CH₂⁷⁺ as a scalene triangle: a two-sided bound from Temple's inequality, with the next level bounded by Sturmians

An electron moves around these fixed nuclei, with positions (x, y, z) in bohr:
  1: charge 6 at (0, 0, 0)
  2: charge 1 at (0.03, −0.15, 0)
  3: charge 1 at (0.18, −0.06, 0)
E is the ground-state energy. In atomic units, without the constant repulsion between the nuclei, H = −∇²/2 + V, where V is the sum over the nuclei of −(charge)/(distance from the nucleus). Write Δ for ∇².
A variational calculation with many Gaussians gives E ≈ −27.272 (computed). It guides the search, but the proof does not rely on it. The task is to bound E from both sides, without a basis set. Proved bounds are rounded outwards at each step, and the window comes from the printed bounds.

Let E₁ be the next level among states that are even in z, as the lowest one is. On these states (H − E)(H − E₁) ≥ 0, as no level lies between. For a trial state with mean ⟨H⟩ < E₁ and variance σ² = ⟨H²⟩ − ⟨H⟩², that gives
  ⟨H⟩ − σ²/(E₁ − ⟨H⟩) ≤ E ≤ ⟨H⟩ (Temple's inequality).
E₁ may be replaced by a proved lower bound that is still above ⟨H⟩, but not by a variational estimate, which is too high. So first bound E₁ from below.

Let T = (k² − ∇²)/2. By the Birman–Schwinger principle, H has as many levels below −k²/2 as −kT⁻¹V has eigenvalues above k. For one nucleus of charge Z, that operator's eigenvalues are Z/n, and its eigenfunctions are the Sturmians of shell n, which are hydrogen-like orbitals that all have the exponent k. Keep the shells n ≤ N on each nucleus, and raise its other eigenvalues to Z/(N + 1). In the inner product ⟨f|T|g⟩, that gives
  −kT⁻¹V ≤ C + F,
where the number C is the sum of Z/(N + 1) over the nuclei, and F is the sum of Z(1/n − 1/(N + 1)) times the projection on each shell that is kept. F has finite rank, so its eigenvalues are those of a small matrix of the Sturmians' overlaps. These are polynomials times exponentials, such as (1 + kR) exp(−kR) for two 1s Sturmians a distance R apart. If C plus F's second largest eigenvalue on these states is at most k, then E₁ ≥ −k²/2. Each step tries one more shell on each group of nuclei, up to N = 3, and keeps the best if it gains enough. Here are the smallest such k, rounded up, as shells are added, where N is listed for the groups of nuclei {1}, {2} and {3}:
  N | size of the matrix | C | k | F's two largest eigenvalues | −k²/2, rounded down
  1, 1, 1 | 3 | 4.000 | 4.18 | 3.746, 0.176 | −8.8
One more step, not shown, raises the bound by less than 5% of its distance from the computed E, so it is not kept. At k = 4.18, the condition was verified in interval arithmetic, which proves E₁ ≥ −8.8.

Terms that are alike share a coefficient, and are written as sums:
  Σ is over all the nuclei
  Σ_A is over nucleus 1
  Σ_B is over nucleus 2
  Σ_C is over nucleus 3
  Σ_K is over the pair (1, 2), 0.15 apart
  Σ_L is over the pair (2, 3), 0.17 apart
  Σ_M is over the pair (1, 3), 0.19 apart
Inside a sum, a is the electron's distance from the first nucleus and b from the second. So |∇a| = 1 and Δa = 2/a, and c = ∇a·∇b is the cosine of the angle between the directions to the two nuclei. Also r² = x² + y² + z².

Now take ψ = P, with P a combination of Slater-like functions, so that Hψ = VP − ΔP/2. The variance is the mean square of Hψ/ψ − ⟨H⟩, the deviation of the local energy. The tables of regions show where that is large, but do not steer the search. Each round scans a fixed list of functions, with exponents and constants sized from the variational calculation, skipping any that are nearly combinations of those in use. Of the candidates that do not raise ⟨H⟩ too far, it keeps the one that gives the least σ². The others shown are sampled afterwards, favouring a low σ² or ⟨H⟩ but leaving out near-ties with the one kept. These rounds are only computed, and the last state is then treated rigorously.

Using the computed E, draw an exponent at random near 0.9√(−2E), and round it. Start with equal orbitals on all the nuclei, P = Σ(exp(−6.6a)).
Then ⟨H⟩ ≈ −24.5 and σ² ≈ 340. Temple's correction is about 340/16 ≈ 21.

Round 1. The variance comes from these regions:
  region | probability | share of σ² | mean deviation there
  within 0.05 of nucleus 1 | 1% | 20% | −60
  within 0.05 of nucleus 2 | 2% | 24% | 60
  within 0.05 of nucleus 3 | 1% | 28% | 70
  in between | 78% | 28% | −1
  over 0.3 from every nucleus | 18% | under 0.5% | 0.2
Some of the candidates have these Laplacians:
  f = Σ_A(exp(−10a)), Δf = Σ_A((100 − 20/a) exp(−10a)).
  f = Σ_K(exp(−5.28a − 1.32b)), Δf = Σ_K((−10.56/a − 2.64/b + 1.7424(17 + 8c)) exp(−5.28a − 1.32b)).
  f = Σ_K((a² − b²) exp(−20a)), Δf = Σ_K((−120a + 40b²/a + 400a² − 400b² + 80bc) exp(−20a)).
  f = y exp(−6.6√(0.03 + r²))/(0.03 + r²), Δf = (−33y/((0.03 + r²)√(0.03 + r²)) − 10y/(0.03 + r²)² + 43.56r²y/(0.03 + r²)² + 33r²y/((0.03 + r²)²√(0.03 + r²)) + 8r²y/(0.03 + r²)³) exp(−6.6√(0.03 + r²)).
With the coefficients that minimize σ² for each of the 90 candidates, the results include:
  function | its coefficient | ⟨H⟩ | σ²
  Σ_A(exp(−10a)) | 2.0 | −26.52 | 137
  Σ_K(exp(−5.28a − 1.32b)) | 210 | −27.04 | 24.3
  Σ_K((a² − b²) exp(−20a)) | −12 | −24.88 | 295
  y exp(−6.6√(0.03 + r²))/(0.03 + r²) | no gain (meaning under about 1%)
Keep Σ_K(exp(−5.28a − 1.32b)). Rounded, P = Σ(exp(−6.6a)) + 200 Σ_K(exp(−5.28a − 1.32b)).
Then ⟨H⟩ ≈ −27.0 and σ² ≈ 24. Temple's correction is about 24/18 ≈ 1.3.

Round 2. The variance comes from these regions:
  region | probability | share of σ² | mean deviation there
  within 0.05 of nucleus 1 | 3% | 43% | −15
  within 0.05 of nucleus 2 | 1% | 7% | 12
  within 0.05 of nucleus 3 | under 0.5% | 14% | −22
  in between | 78% | 31% | −0.1
  over 0.3 from every nucleus | 18% | 5% | 2.4
Some of the candidates have these Laplacians:
  f = Σ_M(exp(−6.6a)/(0.5 + b)), Δf = Σ_M((−13.2/(a(0.5 + b)) + 43.56/(0.5 + b) − 2/(b(0.5 + b)²) + 13.2c/(0.5 + b)² + 2/(0.5 + b)³) exp(−6.6a)).
  f = Σ_K((a − b) exp(−6.6a)), Δf = Σ_K((2/a − 13.2(a − b)/a − 2/b + 13.2(c − 1) + 43.56(a − b)) exp(−6.6a)).
  f = Σ_K(a² exp(−6.6b)), Δf = Σ_K((6 − 13.2a²/b + 43.56a² − 26.4ac) exp(−6.6b)).
  f = Σ_K(b exp(−6.6a)), Δf = Σ_K((2/b − 13.2b/a + 43.56b − 13.2c) exp(−6.6a)).
  f = Σ_C(exp(−20a)), Δf = Σ_C((400 − 40/a) exp(−20a)).
With the coefficients that minimize σ² for each of the 89 candidates, the results include:
  function | its coefficient | ⟨H⟩ | σ²
  Σ_M(exp(−6.6a)/(0.5 + b)) | 27 | −27.25 | 2.91
  Σ_K((a − b) exp(−6.6a)) | −16 | −27.14 | 5.46
  Σ_K(a² exp(−6.6b)) | −33 | −27.09 | 23.8
  Σ_K(b exp(−6.6a)) | 26 | −26.95 | 21.5
  Σ_C(exp(−20a)) | −1.1 | −27.05 | 18.9
Keep Σ_M(exp(−6.6a)/(0.5 + b)). Rounded, P = Σ(exp(−6.6a)) + 60 Σ_K(exp(−5.28a − 1.32b)) + 30 Σ_M(exp(−6.6a)/(0.5 + b)).
Then ⟨H⟩ ≈ −27.25 and σ² ≈ 3.0. Temple's correction is about 3.0/18 ≈ 0.17.

Round 3. The variance comes from these regions:
  region | probability | share of σ² | mean deviation there
  within 0.05 of nucleus 1 | 3% | 19% | −0.9
  within 0.05 of nucleus 2 | 1% | 1% | within ±0.05
  within 0.05 of nucleus 3 | 1% | 4% | 2.7
  in between | 80% | 70% | −0.1
  over 0.3 from every nucleus | 15% | 6% | 0.9
Some of the candidates have these Laplacians:
  f = x² exp(−6.6√(0.1 + r²))/(0.1 + r²), Δf = (2/(0.1 + r²) − 46.2x²/((0.1 + r²)√(0.1 + r²)) − 14x²/(0.1 + r²)² + 43.56r²x²/(0.1 + r²)² + 33r²x²/((0.1 + r²)²√(0.1 + r²)) + 8r²x²/(0.1 + r²)³) exp(−6.6√(0.1 + r²)).
  f = Σ_K(exp(−6.6b)/(0.5 + a)), Δf = Σ_K((−13.2/(b(0.5 + a)) + 43.56/(0.5 + a) − 2/(a(0.5 + a)²) + 13.2c/(0.5 + a)² + 2/(0.5 + a)³) exp(−6.6b)).
  f = Σ_M(exp(−3.3a − 3.3b)/(a + b)), Δf = Σ_M((−6.6/(a(a + b)) − 6.6/(b(a + b)) + 21.78(1 + c)/(a + b) − 2/(a(a + b)²) − 2/(b(a + b)²) + 13.2(1 + c)/(a + b)² + 4(1 + c)/(a + b)³) exp(−3.3a − 3.3b)).
  f = Σ_M(exp(−1.32a − 5.28b)), Δf = Σ_M((−2.64/a − 10.56/b + 1.7424(17 + 8c)) exp(−1.32a − 5.28b)).
  f = Σ_M(exp(−10a − 10b)), Δf = Σ_M((−20/a − 20/b + 200 + 200c) exp(−10a − 10b)).
  f = Σ_M(exp(−6.6a − 3.3b)), Δf = Σ_M((−13.2/a − 6.6/b + 10.89(5 + 4c)) exp(−6.6a − 3.3b)).
With the coefficients that minimize σ² for each of the 88 candidates, the results include:
  function | its coefficient | ⟨H⟩ | σ²
  Σ_K((a − b) exp(−6.6a)) | −12 | −27.246 | 0.994
  x² exp(−6.6√(0.1 + r²))/(0.1 + r²) | no gain
  Σ_K(exp(−6.6b)/(0.5 + a)) | −0.51 | −27.251 | 2.83
  Σ_M(exp(−3.3a − 3.3b)/(a + b)) | −0.50 | −27.264 | 1.05
  Σ_M(exp(−1.32a − 5.28b)) | −1.1 | −27.251 | 2.79
  Σ_M(exp(−10a − 10b)) | −8.1 | −27.263 | 1.02
  Σ_M(exp(−6.6a − 3.3b)) | −14 | −27.253 | 0.826
Keep Σ_M(exp(−6.6a − 3.3b)). Rounded, P = Σ(exp(−6.6a)) + 12 Σ_K(exp(−5.28a − 1.32b)) + 17 Σ_M(exp(−6.6a)/(0.5 + b)) − 14 Σ_M(exp(−6.6a − 3.3b)).
Then ⟨H⟩ ≈ −27.251 and σ² ≈ 0.83. Temple's correction is about 0.83/18 ≈ 0.046.

Round 4. The variance comes from these regions:
  region | probability | share of σ² | mean deviation there
  within 0.05 of nucleus 1 | 2% | 6% | −0.1
  within 0.05 of nucleus 2 | 1% | 2% | −1.1
  within 0.05 of nucleus 3 | 1% | 7% | 0.6
  in between | 80% | 48% | −0.3
  over 0.3 from every nucleus | 16% | 37% | 1.3
Some of the candidates have these Laplacians:
  f = Σ_K((a + b)² exp(−3.3a − 3.3b)), Δf = Σ_K((4(a + b)/a − 6.6(a + b)²/a + 4(a + b)/b − 6.6(a + b)²/b + 4(1 + c) − 26.4(1 + c)(a + b) + 21.78(1 + c)(a + b)²) exp(−3.3a − 3.3b)).
  f = Σ_A(a² exp(−6.6a)), Δf = Σ_A((6 − 39.6a + 43.56a²) exp(−6.6a)).
  f = Σ_K((a − b)² exp(−3.3a − 3.3b)), Δf = Σ_K((4(a − b)/a − 6.6(a − b)²/a − 4(a − b)/b − 6.6(a − b)²/b + 4(1 − c) + 21.78(1 + c)(a − b)²) exp(−3.3a − 3.3b)).
  f = Σ_B(exp(−20a)), Δf = Σ_B((400 − 40/a) exp(−20a)).
  f = Σ_L((a + b)² exp(−3.3a − 3.3b)), Δf = Σ_L((4(a + b)/a − 6.6(a + b)²/a + 4(a + b)/b − 6.6(a + b)²/b + 4(1 + c) − 26.4(1 + c)(a + b) + 21.78(1 + c)(a + b)²) exp(−3.3a − 3.3b)).
With the coefficients that minimize σ² for each of the 87 candidates, the results include:
  function | its coefficient | ⟨H⟩ | σ²
  Σ_K((a + b)² exp(−3.3a − 3.3b)) | −2.5 | −27.268 | 0.409
  Σ_A(a² exp(−6.6a)) | −10 | −27.268 | 0.412
  Σ_K((a − b)² exp(−3.3a − 3.3b)) | 3.2 | −27.253 | 0.813
  Σ_B(exp(−20a)) | no gain
  Σ_M(exp(−10a − 10b)) | −3.9 | −27.264 | 0.362
  Σ_L((a + b)² exp(−3.3a − 3.3b)) | −2.8 | −27.265 | 0.410
Keep Σ_M(exp(−10a − 10b)). Rounded, P = Σ(exp(−6.6a)) + 9 Σ_K(exp(−5.28a − 1.32b)) + 14.7 Σ_M(exp(−6.6a)/(0.5 + b)) − 8 Σ_M(exp(−6.6a − 3.3b)) − 4 Σ_M(exp(−10a − 10b)).
Then ⟨H⟩ ≈ −27.264 and σ² ≈ 0.36. Temple's correction is about 0.36/18 ≈ 0.020.
One more round finds a smaller σ², but it is below the search's preset floor on σ², so that state is not kept, and the search stops.

For the last state kept, integration with interval arithmetic on boxes, with separate bounds at the nuclei and far away, gives −27.2661 ≤ ⟨H⟩ ≤ −27.2628 and σ² ≤ 0.368. Temple's correction is at most 0.368/18.4 ≤ 0.0200, which proves −27.2861 ≤ E ≤ −27.2628, a window of 0.023.